Bounding an observable with 2-RDM conditions: 8 electrons in 6 orbitals of azomethane with its N2–N3–C4 angle at 180°

Azomethane (C₂H₆N₂, SMILES C/N=N/C, with its heavy atoms numbered from the left), with its N2–N3–C4 angle set to 180°. Its heavy atoms lie in the xy plane. Bond lengths in Å: N2–N3 1.25; N3–C4 1.43. We keep 8 electrons in 6 localized RHF/6-31G* orbitals, and freeze the other 24. Filled in the mean field: 1 = σ(N3–C4), 2 = sp(N2), 3 = πz(N2–N3), 4 = p(N3). Empty: 5 = πz*(N2–N3), 6 = σ*(N3–C4).

H = Σ h_pq E_pq + ½ Σ (pq|rs)(E_pq E_rs − δ_qr E_ps), where E_pq = a_p†a_q + b_p†b_q, and a and b annihilate up and down electrons. Our bounds are for this finite model, defined by these rounded integrals, with h_pq = h_qp, (pq|rs) = (qp|rs) = (rs|pq) and all others zero. Repulsion integrals under 2 were replaced by their mean field. All energies are in millihartree.
h11 = −4134, h22 = −3418, h33 = −3646, h44 = −3743, h55 = −3481, h66 = −2739, h12 = 39, h14 = 2, h16 = −577, h24 = 125, h26 = −15, h35 = 237, h46 = −2
(11|11) = 760, (11|22) = 258, (11|33) = 418, (11|44) = 590, (11|55) = 467, (11|66) = 665, (22|22) = 783, (22|33) = 471, (22|44) = 320, (22|55) = 500, (22|66) = 233, (33|33) = 526, (33|44) = 471, (33|55) = 538, (33|66) = 364, (44|44) = 665, (44|55) = 503, (44|66) = 504, (55|55) = 580, (55|66) = 407, (66|66) = 671
(13|13) = 29, (14|14) = 78, (15|15) = 43, (16|16) = 152, (23|23) = 35, (24|24) = 3, (25|25) = 48, (26|26) = 2, (34|34) = 17, (35|35) = 169, (36|36) = 11, (45|45) = 18, (46|46) = 29, (56|56) = 22
(11|12) = 3, (11|16) = 89, (11|24) = 2, (11|26) = −12, (11|35) = −153, (22|12) = −8, (22|14) = −8, (22|16) = 41, (22|26) = 25, (22|35) = 157, (33|12) = −7, (33|16) = 90, (33|24) = −10, (33|26) = 7, (33|35) = 7, (44|12) = −6, (44|14) = 4, (44|16) = 140, (44|24) = −8, (44|26) = −4, (44|35) = −131, (44|46) = 2, (55|12) = −8, (55|16) = 110, (55|24) = −6, (55|26) = 8, (55|35) = −4, (66|12) = 5, (66|16) = 9, (66|24) = 2, (66|26) = −14, (66|35) = −125
(12|14) = 4, (12|16) = −6, (12|46) = 2, (13|15) = −34, (13|25) = 4, (13|36) = 15, (13|56) = −23, (14|24) = −4, (14|26) = 2, (14|46) = 39, (15|23) = −3, (15|25) = −9, (15|36) = −19, (15|56) = 29, (16|26) = 5, (16|35) = −51, (23|25) = 40, (23|45) = 2, (24|46) = −2, (25|36) = 2, (25|45) = 2, (25|56) = −2, (26|35) = 11, (34|45) = −17, (36|56) = −14

We want two-sided bounds on A = m3n6, a charge correlation of πz(N2–N3) and σ*(N3–C4), in the lowest singlet. Which conditions matter for it? The variational 2-RDM (two-electron reduced density matrix) lower bound, or bootstrap, is a semidefinite program. Its unknowns are the one- and two-body moments (expectation values), and it minimizes ⟨H⟩ under conditions that the true state meets. The moments that it finds, the minimizer, need not be those of any state. They can be taken real, and averaged over spin rotations and the changes of orbitals' signs that leave H unchanged. We start with the sum rules ⟨N⟩ = 8, ⟨E_pq N⟩ = 8⟨E_pq⟩ and ⟨S²⟩ = 0, and with ⟨O†O⟩ ≥ 0 for every O that removes two electrons (the P condition), adds two (Q) or moves one (G). To bound A, we minimize ⟨A⟩ or ⟨−A⟩ instead, with the ceiling ⟨H⟩ ≤ −17412.74, which is just above the energy of CI in the configurations 222200, 220220, 022202, 121211, 202220, 222020, 212120, 022220, 222002, 020222, 221210 and 211211. We build several such CI states with the help of the exact eigenvector, and pick one with a small error. At each step we try further conditions, going on to larger ones, up to a limit, if none gains much. We shortlist them by their results, and from that list keep the cheapest that narrows the range at least two thirds as much as the best. Tables also give the gain in the energy bound.

For orbital 1, say, α1 = a1†a1, β1 = b1†b1, α1′ = 1 − α1, n1 = E11, m1 = 2 − n1, S1 is its spin, and z1, s1 and d1 project on zero, single and double occupation. A configuration lists the number of electrons in each orbital. We compare with a trial state, here the lowest singlet eigenvector, at −17413.237. Its main configurations, with their weights rounded down, are 222200 94.9%, 220220 3.9%, 022202 0.44%, 121211 0.25%, 202220 0.13%, 222020 0.05%. Numbers are computed in floating point unless they are called proved. Proved bounds are rounded outwards. Unproved energies and gains can be off by 1 in their last digit, as we round them so that they add up. Working uses the printed numbers, an expectation value given without working uses the unrounded moments, and a 0 may be a small number rounded.

The trial state has ⟨A⟩ = 0.0038. Adding λA to H, made Hermitian, would change its energy by λ⟨A⟩ − ½χλ² to second order, with χ = 0.00713 per hartree. So actual states with a small extra energy g can shift ⟨A⟩ by about √(2χg). P, Q and G bound the energy by −17415.691, which is g = 2.951 below the ceiling, and that suggests a range of ±0.0065. Diagonalizing H + λA for all λ shows that actual singlet states within that g shift it by −0.0037 and +0.0102 at most.

Step 1. The range is 0.0005 to 0.0347, a width of 0.0342. We always look at the end that is further from the trial state's value. Here that is the upper end, the minimizer of ⟨−A⟩. We show a few of the moments, rounded, in units of 10⁻⁴. We mostly pick ones that differ a lot from the trial state's, or that A or a test below depends on.
moment | meaning | trial state | minimizer
d6 | σ*(N3–C4) doubly occupied | 51 | 96
m3n6 | holes in πz(N2–N3) times electrons in σ*(N3–C4) | 38 | 347
n5n6 | electrons in πz*(N2–N3) times electrons in σ*(N3–C4) | 38 | 372
S3·S6 | spin correlation of πz(N2–N3) and σ*(N3–C4) | 5 | 15
E53² | a pair from πz(N2–N3) to πz*(N2–N3) | −3905 | −3953
E61² | a pair from σ(N3–C4) to σ*(N3–C4) | −1371 | −1791
E64² | a pair from p(N3) to σ*(N3–C4) | −335 | −642
Against the trial state, the minimizer changes the terms of H that move no electrons by +10.99. Among the others, it saves most on moving a pair from σ(N3–C4) to σ*(N3–C4) (−6.37).
With K = n5 + n6 electrons excited, ⟨K(K − 1)⟩/⟨K⟩ would be 1 for double excitations alone. It is 1.02 in the trial state and 1.59 in the minimizer, whose excitations come in larger bunches.

To find the numbered tests, we scan thousands of simple inequalities at the minimizer, and pick a few that it breaks, favouring short ones with a large estimated gain. For contrast, we sometimes add one that it meets.

Erdahl's T2 condition is ⟨O†O + OO†⟩ ≥ 0 for any sum O of products of a creator followed by two annihilators. The three-body terms cancel.
(1) This tests the amplitude for moving a pair from πz(N2–N3) to πz*(N2–N3) with the T2 operators u = b5†a3a6, v = b3†a5a6 and w = b6†a3a5, writing (u,v) for ⟨u†v + vu†⟩.
(u,u) = ⟨α3β5′α6 + α3′β5α6′⟩ = ⟨α6 + α3′β5 − α3′α6 − β5α6⟩ = 111 + 416 − 82 − 101 = 344
(v,v) = ⟨β3′α5α6 + β3α5′α6′⟩ = ⟨1 − β3′ − α5 − α6 + β3′α5 + β3′α6 + α5α6⟩ = 10000 − 429 − 464 − 111 + 416 + 92 + 85 = 9589
(w,w) = ⟨α3α5β6′ + α3′α5′β6⟩ = ⟨α5 − α3′α5 + α3′β6 − α5β6⟩ = 464 − 428 + 92 − 101 = 27
(u,v) = ⟨−a5†b5†b3a3⟩ = 1977
(u,w) = ⟨−a6†b6†b5a5⟩ = 0
(v,w) = ⟨a6†b6†b3a3⟩ = 132
For O = 5u − v + w, (O,O) = 25(344) + 9589 + 27 − 10(1977) + 10(0) − 2(132) = −1818, which is impossible. The trial state gives 991.

T1 is like T2, but for products of three annihilators.
(2) This tests the amplitude for moving a pair from πz(N2–N3) to πz*(N2–N3) with the T1 operators u = a3b3a6 and v = a5b5a6.
(u,u) = ⟨α3β3α6 + α3′β3′α6′⟩ = ⟨α6 + α3′β3′ − α3′α6 − β3′α6⟩ = 111 + 414 − 82 − 92 = 351
(v,v) = ⟨α5β5α6 + α5′β5′α6′⟩ = ⟨1 − α5 − β5 − α6 + α5β5 + α5α6 + β5α6⟩ = 10000 − 464 − 464 − 111 + 445 + 85 + 101 = 9592
(u,v) = ⟨a5†b5†b3a3⟩ = −1977
For O = 5u + v, (O,O) = 25(351) + 9592 + 10(−1977) = −1403, which is impossible. The trial state gives 1112.

(3) The spin of πz(N2–N3) can couple to σ*(N3–C4) only while that holds one electron, and S3·S6 is −¾ in a singlet and ¼ in a triplet. So S3·S6 ≤ ¼ s6.
⟨¼ s6 − S3·S6⟩ = ¼(30) − 15 = −7.5, which is impossible. The trial state gives 2.2.

T2′ extends T2 by letting each of its two squares add its own single annihilators, on any of the same orbitals, to O. Three sets in braces give the orbitals for each of O's three factors. We can ask that a few orbitals have a positive reduced density matrix, with only the electron numbers and spins that the other orbitals can complete. Its higher moments are new unknowns, shared with any other condition on those orbitals. A triangle inequality says that the probabilities of an occupation pattern on three spin orbitals and of its opposite have a nonnegative sum. The Brillouin conditions are ⟨[H, E_pq]⟩ = 0, which holds in any eigenstate.
A condition's cost is its number of Lagrange multipliers: one for an equation or inequality, and r(r + 1)/2 for each spin block with r rows, which makes 2034 for P, Q and G.
To search for good orbitals for a type of condition, we estimate the gains of many choices for the end that we look at, solve with up to three of the most promising, and list the best for that end. Other candidates may just take the orbitals of a numbered test. In all we solve with 14 conditions, and list 10.
condition | cost | energy gain | least ⟨A⟩ | greatest ⟨A⟩ | width
(1) alone | 1 | 0.000 | 0.0005 | 0.0285 | 0.0280
T1 on {6}{3,5}{3,5} | 11 | 0.000 | 0.0005 | 0.0301 | 0.0296
Brillouin conditions | 15 | 0.000 | 0.0005 | 0.0347 | 0.0342
density matrix of {3,6} | 15 | 0.044 | 0.0006 | 0.0338 | 0.0332
density matrix of {1,5,6} | 91 | 0.844 | 0.0007 | 0.0213 | 0.0206
(2) for every choice of orbitals | 120 | 0.000 | 0.0005 | 0.0305 | 0.0300
T2 on {3,5}†{1,6}{3,5} | 172 | 0.421 | 0.0006 | 0.0224 | 0.0218
density matrices of {1,3,5}, {1,5,6} and {3,5,6} | 273 | 1.057 | 0.0007 | 0.0171 | 0.0164
T2′ on {3,5}†{1,6}{3,5} | 336 | 0.571 | 0.0006 | 0.0221 | 0.0215
all triangle inequalities | 440 | 0.003 | 0.0006 | 0.0345 | 0.0339
The Brillouin conditions close 0% of the energy gap, and 0% of the range. We keep the density matrix of {1,5,6}.

Step 2. We look at the upper end, the minimizer of ⟨−A⟩.
moment | meaning | trial state | minimizer
z3 | πz(N2–N3) empty | 400 | 429
m3n6 | holes in πz(N2–N3) times electrons in σ*(N3–C4) | 38 | 213
n5n6 | electrons in πz*(N2–N3) times electrons in σ*(N3–C4) | 38 | 204
E61² | a pair from σ(N3–C4) to σ*(N3–C4) | −1371 | −1572
E31E65 | electrons from σ(N3–C4) to πz(N2–N3) and from πz*(N2–N3) to σ*(N3–C4) | 257 | 337
⟨K(K − 1)⟩/⟨K⟩ is 1.30, against 1.02 in the trial state.

(4) This tests the amplitude for moving two electrons from σ(N3–C4) and πz*(N2–N3) to πz(N2–N3) and σ*(N3–C4) with the T2 operators u = b3†a3a5, v = b1†a1a5 and w = b1†a3a6.
(u,u) = ⟨α3β3′α5 + α3′β3α5′⟩ = ⟨α3′ − α3′β3′ − α3′α5 + β3′α5⟩ = 442 − 429 − 437 + 430 = 6
(v,v) = ⟨α1β1′α5 + α1′β1α5′⟩ = ⟨α1′ − α1′β1′ − α1′α5 + β1′α5⟩ = 85 − 69 − 29 + 29 = 16
(w,w) = ⟨β1′α3α6 + β1α3′α6′⟩ = ⟨α3′ − β1′α3′ + β1′α6 − α3′α6⟩ = 442 − 34 + 77 − 52 = 433
(u,v) = ⟨−a1†b3†b1a3⟩ = −9
(u,w) = ⟨−a6†b3†b1a5⟩ = −75
(v,w) = ⟨a3†a6†a5a1⟩ = 94
For O = 3u − 2v + w, (O,O) = 9(6) + 4(16) + 433 − 12(−9) + 6(−75) − 4(94) = −167, which is impossible. The trial state gives 103.

Braces limit O to some orbitals. The stability condition is ⟨[O†, [H, O]]⟩ ≥ 0 for every combination O of the E_pq, which keeps N and S and so can't lower the energy.
We solve with 13 conditions, and list 7.
condition | cost | energy gain | least ⟨A⟩ | greatest ⟨A⟩ | width
(4) alone | 1 | 0.016 | 0.0007 | 0.0206 | 0.0199
Brillouin conditions | 15 | 0.004 | 0.0007 | 0.0212 | 0.0205
T2 on {1,3}†{1,3}{5,6} | 172 | 0.247 | 0.0007 | 0.0200 | 0.0193
T1 on {1,3,5,6} | 220 | 0.310 | 0.0007 | 0.0185 | 0.0178
T2 on {1,6}†{3,5,6}{1,3,5,6} | 543 | 0.634 | 0.0007 | 0.0155 | 0.0148
T2′ on {3,5,6} | 606 | 0.021 | 0.0007 | 0.0206 | 0.0199
stability condition | 666 | 0.000 | 0.0007 | 0.0213 | 0.0206
We keep T2 on {1,6}†{3,5,6}{1,3,5,6}.

Step 3. We look at the upper end, the minimizer of ⟨−A⟩. The unit is now 10⁻⁵.
moment | meaning | trial state | minimizer
m1m3 | holes in σ(N3–C4) times holes in πz(N2–N3) | 356 | 941
m1n6 | holes in σ(N3–C4) times electrons in σ*(N3–C4) | 2171 | 2624
m3n6 | holes in πz(N2–N3) times electrons in σ*(N3–C4) | 380 | 1553
n5n6 | electrons in πz*(N2–N3) times electrons in σ*(N3–C4) | 384 | 1666
E61E53 | electrons from σ(N3–C4) to σ*(N3–C4) and from πz(N2–N3) to πz*(N2–N3) | 7021 | 8546
⟨K(K − 1)⟩/⟨K⟩ is 1.21, against 1.02 in the trial state.

(5) This tests the amplitude for moving a pair from σ(N3–C4) to πz(N2–N3) with the T2 operators u = b1†a3a5, v = b3†a1a5 and w = b3†a2a5.
(u,u) = ⟨β1′α3α5 + β1α3′α5′⟩ = ⟨α3′ − β1′α3′ + β1′α5 − α3′α5⟩ = 4261 − 319 + 274 − 4207 = 9
(v,v) = ⟨α1β3′α5 + α1′β3α5′⟩ = ⟨α1′ − α1′β3′ − α1′α5 + β3′α5⟩ = 758 − 319 − 244 + 4118 = 4313
(w,w) = ⟨α2β3′α5 + α2′β3α5′⟩ = ⟨α2′ − α2′β3′ − α2′α5 + β3′α5⟩ = 285 − 30 − 244 + 4118 = 4129
(u,v) = ⟨−a3†b3†b1a1⟩ = −417
(u,w) = ⟨−a3†b3†b1a2⟩ = 339
(v,w) = ⟨−a2†a1 + a2†a1β3′ + a2†a1α5⟩ = −87 + 45 + 95 = 53
For O = 14u + v − w, (O,O) = 196(9) + 4313 + 4129 + 28(−417) − 28(339) − 2(53) = −11068, which is impossible. The trial state gives 1414.

(6) An orbital that is empty or doubly occupied acts as a spin ½ (Anderson's pseudospin), which adding a pair flips. W = ¼[(n1 − 1)(n4 − 1) + (E14² + E41²)] is a product of the pseudospins of σ(N3–C4) and p(N3). It is ¼ or −¾ if neither is singly occupied, and otherwise 0. So W ≤ ¼(1 − s1).
⟨¼(1 − s1) − W⟩ = ⟨¼ m4 + ½ z1 − ¼ m1m4 − ½ E41²⟩ = ¼(532) + ½(530) − ¼(26) − ½(628) = 77.5, so it holds. The trial state gives 147.

(7) This tests the amplitude for moving a pair from p(N3) to σ*(N3–C4) with the T1 operators u = a1a6b6, v = b3a5a6 and w = a1a4b4.
(u,u) = ⟨α1α6β6 + α1′α6′β6′⟩ = ⟨α1′ − α1′α6 − α1′β6 + α6β6⟩ = 758 − 682 − 630 + 695 = 141
(v,v) = ⟨β3α5α6 + β3′α5′α6′⟩ = ⟨β3′ − β3′α5 − β3′α6 + α5α6⟩ = 4261 − 4118 − 407 + 330 = 66
(w,w) = ⟨α1α4β4 + α1′α4′β4′⟩ = ⟨1 − α1′ − α4′ − β4′ + α1′α4′ + α1′β4′ + α4′β4′⟩ = 100000 − 758 − 266 − 266 + 7 + 6 + 228 = 98951
(u,v) = ⟨a1†b6†b3a5⟩ = 67
(u,w) = ⟨a6†b6†b4a4⟩ = −3663
(v,w) = 0
For O = 20u − 13v + w, (O,O) = 400(141) + 169(66) + 98951 − 520(67) + 40(−3663) − 26(0) = −14855, which is impossible. The trial state gives 52779.

Doublet or quartet limits O to that spin.
We solve with 13 conditions, and list 9.
condition | cost | energy gain | least ⟨A⟩ | greatest ⟨A⟩ | width
(7) alone | 1 | 0.000 | 0.0007 | 0.0155 | 0.0148
Brillouin conditions | 15 | 0.016 | 0.0007 | 0.0151 | 0.0144
quartet T2 on {1,3,5} | 45 | 0.008 | 0.0007 | 0.0153 | 0.0146
T2 on {1,3}†{5}{1,2,3} | 99 | 0.045 | 0.0007 | 0.0149 | 0.0142
T1 on {1,3}{4,6}{4,5,6} | 157 | 0.030 | 0.0008 | 0.0153 | 0.0145
density matrices of {1,3,5} and {3,5,6} | 182 | 0.075 | 0.0008 | 0.0131 | 0.0123
T2′ on {3,5,6} | 606 | 0.002 | 0.0007 | 0.0152 | 0.0145
stability condition | 666 | 0.000 | 0.0007 | 0.0155 | 0.0148
T1 on {3,5,6}{3,5,6}{1,2,4,5,6} | 685 | 0.005 | 0.0007 | 0.0152 | 0.0145
We keep the density matrices of {1,3,5} and {3,5,6}.

Step 4. We look at the upper end, the minimizer of ⟨−A⟩. The unit is now 10⁻⁴.
moment | meaning | trial state | minimizer
n6 | electrons in σ*(N3–C4) | 130 | 188
m1n6 | holes in σ(N3–C4) times electrons in σ*(N3–C4) | 217 | 270
m3n6 | holes in πz(N2–N3) times electrons in σ*(N3–C4) | 38 | 131
n5n6 | electrons in πz*(N2–N3) times electrons in σ*(N3–C4) | 38 | 149
E61E53 | electrons from σ(N3–C4) to σ*(N3–C4) and from πz(N2–N3) to πz*(N2–N3) | 702 | 903
⟨K(K − 1)⟩/⟨K⟩ is 1.18, against 1.02 in the trial state.

(8) This tests the amplitude for moving a pair from p(N3) to σ*(N3–C4) with the T1 operators u = a1a6b6, v = a3b5a6 and w = a1a4b4.
(u,u) = ⟨α1α6β6 + α1′α6′β6′⟩ = ⟨α1′ − α1′α6 − α1′β6 + α6β6⟩ = 79 − 70 − 65 + 68 = 12
(v,v) = ⟨α3β5α6 + α3′β5′α6′⟩ = ⟨α3′ − α3′β5 − α3′α6 + β5α6⟩ = 432 − 420 − 31 + 47 = 28
(w,w) = ⟨α1α4β4 + α1′α4′β4′⟩ = ⟨1 − α1′ − α4′ − β4′ + α1′α4′ + α1′β4′ + α4′β4′⟩ = 10000 − 79 − 23 − 23 + 2 + 1 + 19 = 9897
(u,v) = ⟨−a1†b6†b5a3⟩ = −11
(u,w) = ⟨a6†b6†b4a4⟩ = −340
(v,w) = 0
For O = 20u + 7v + w, (O,O) = 400(12) + 49(28) + 9897 + 280(−11) + 40(−340) + 14(0) = −611, which is impossible. The trial state gives 4969.

We solve with 24 conditions, and list 10. From a long list like this one we also drop some at random, but never the best of all for that end.
condition | cost | energy gain | least ⟨A⟩ | greatest ⟨A⟩ | width
(8) alone | 1 | 0.000 | 0.0008 | 0.0131 | 0.0123
(8) with any coefficients | 6 | 0.039 | 0.0008 | 0.0129 | 0.0121
Brillouin conditions | 15 | 0.014 | 0.0008 | 0.0129 | 0.0121
T2 on {1,4,6} | 423 | 0.005 | 0.0008 | 0.0131 | 0.0123
all triangle inequalities | 440 | 0.000 | 0.0008 | 0.0131 | 0.0123
stability condition | 666 | 0.000 | 0.0008 | 0.0131 | 0.0123
T2 on {1,2,3,6}†{3,5}{1,3,6} | 1200 | 0.206 | 0.0008 | 0.0114 | 0.0106
T2′ on {1,2,3,5,6}†{5,6}{1,5,6} | 1395 | 0.347 | 0.0009 | 0.0114 | 0.0105
all of T1 | 2695 | 0.385 | 0.0009 | 0.0106 | 0.0097
T2′ on {1,3,5,6} | 2928 | 0.249 | 0.0009 | 0.0110 | 0.0101
We keep T2′ on {1,2,3,5,6}†{5,6}{1,5,6}.

Step 5. We look at the upper end, the minimizer of ⟨−A⟩.
moment | meaning | trial state | minimizer
z4 | p(N3) empty | 8 | 15
m3n6 | holes in πz(N2–N3) times electrons in σ*(N3–C4) | 38 | 114
n5n6 | electrons in πz*(N2–N3) times electrons in σ*(N3–C4) | 38 | 131
E42n5 | an electron from sp(N2) to p(N3), times electrons in πz*(N2–N3) | −34 | −46
E61E53 | electrons from σ(N3–C4) to σ*(N3–C4) and from πz(N2–N3) to πz*(N2–N3) | 702 | 850

(9) This tests the amplitude for moving an electron from sp(N2) to p(N3) with the T2 operators u = b4†a4a5, v = b2†a4a5 and w = b4†a3a4.
(u,u) = ⟨α4β4′α5 + α4′β4α5′⟩ = ⟨α4′ − α4′β4′ − α4′α5 + β4′α5⟩ = 19 − 15 − 18 + 16 = 2
(v,v) = ⟨β2′α4α5 + β2α4′α5′⟩ = ⟨α4′ − β2′α4′ + β2′α5 − α4′α5⟩ = 19 − 3 + 22 − 18 = 20
(w,w) = ⟨α3α4β4′ + α3′α4′β4⟩ = ⟨β4′ + α3′α4′ − α3′β4′ − α4′β4′⟩ = 19 + 7 − 6 − 15 = 5
(u,v) = ⟨b4†b2α4′ − b4†b2α5⟩ = −5 − (−12) = 7
(u,w) = ⟨a5†a3α4′ − a5†a3β4′⟩ = −1 − (−3) = 2
(v,w) = ⟨a5†b4†b2a3⟩ = −1
For O = 3u − v − w, (O,O) = 9(2) + 20 + 5 − 6(7) − 6(2) + 2(−1) = −13, which is impossible. The trial state gives 6.3.

We solve with 20 conditions, and list 10.
condition | cost | energy gain | least ⟨A⟩ | greatest ⟨A⟩ | width
(9) alone | 1 | 0.014 | 0.0009 | 0.0114 | 0.0105
(9) with any coefficients | 6 | 0.017 | 0.0009 | 0.0114 | 0.0105
Brillouin conditions | 15 | 0.002 | 0.0009 | 0.0114 | 0.0105
T1 on {1,2,4,6} | 220 | 0.029 | 0.0009 | 0.0114 | 0.0105
T2 on {1,2,3,5}†{3,5}{3,5,6} | 606 | 0.000 | 0.0009 | 0.0113 | 0.0104
stability condition | 666 | 0.000 | 0.0009 | 0.0114 | 0.0105
density matrices of {1,2,3,5} and {1,3,5,6} | 1014 | 0.376 | 0.0013 | 0.0082 | 0.0069
doublet T2 on {1,2,3,6}†{3,5}{1,2,3,5,6} | 2080 | 0.107 | 0.0009 | 0.0101 | 0.0092
T2′ on {1,2,3,5,6}†{1,3,5}{1,3,5,6} | 4120 | 0.235 | 0.0010 | 0.0095 | 0.0085
T2′ on {1,2,3,5,6} | 10455 | 0.443 | 0.0012 | 0.0085 | 0.0073
We keep the density matrices of {1,2,3,5} and {1,3,5,6}.

For comparison, we add whole conditions to P, Q and G in place of ours.
condition | cost | energy gap | width | width with the Brillouin conditions too
all of T1 | 2695 | 1.080 | 0.0178 | 0.0178
all of T2′ | 30201 | 0.015 | 0.0067 | 0.0067

For the conditions that we kept, the Lagrange multipliers write A and −A as constants plus terms with nonnegative expectation values (sum-of-squares certificates, too long to print). Rounding them and the trial state, checking in exact arithmetic and rounding the result outwards proves 0.0013 ≤ ⟨A⟩ ≤ 0.0082.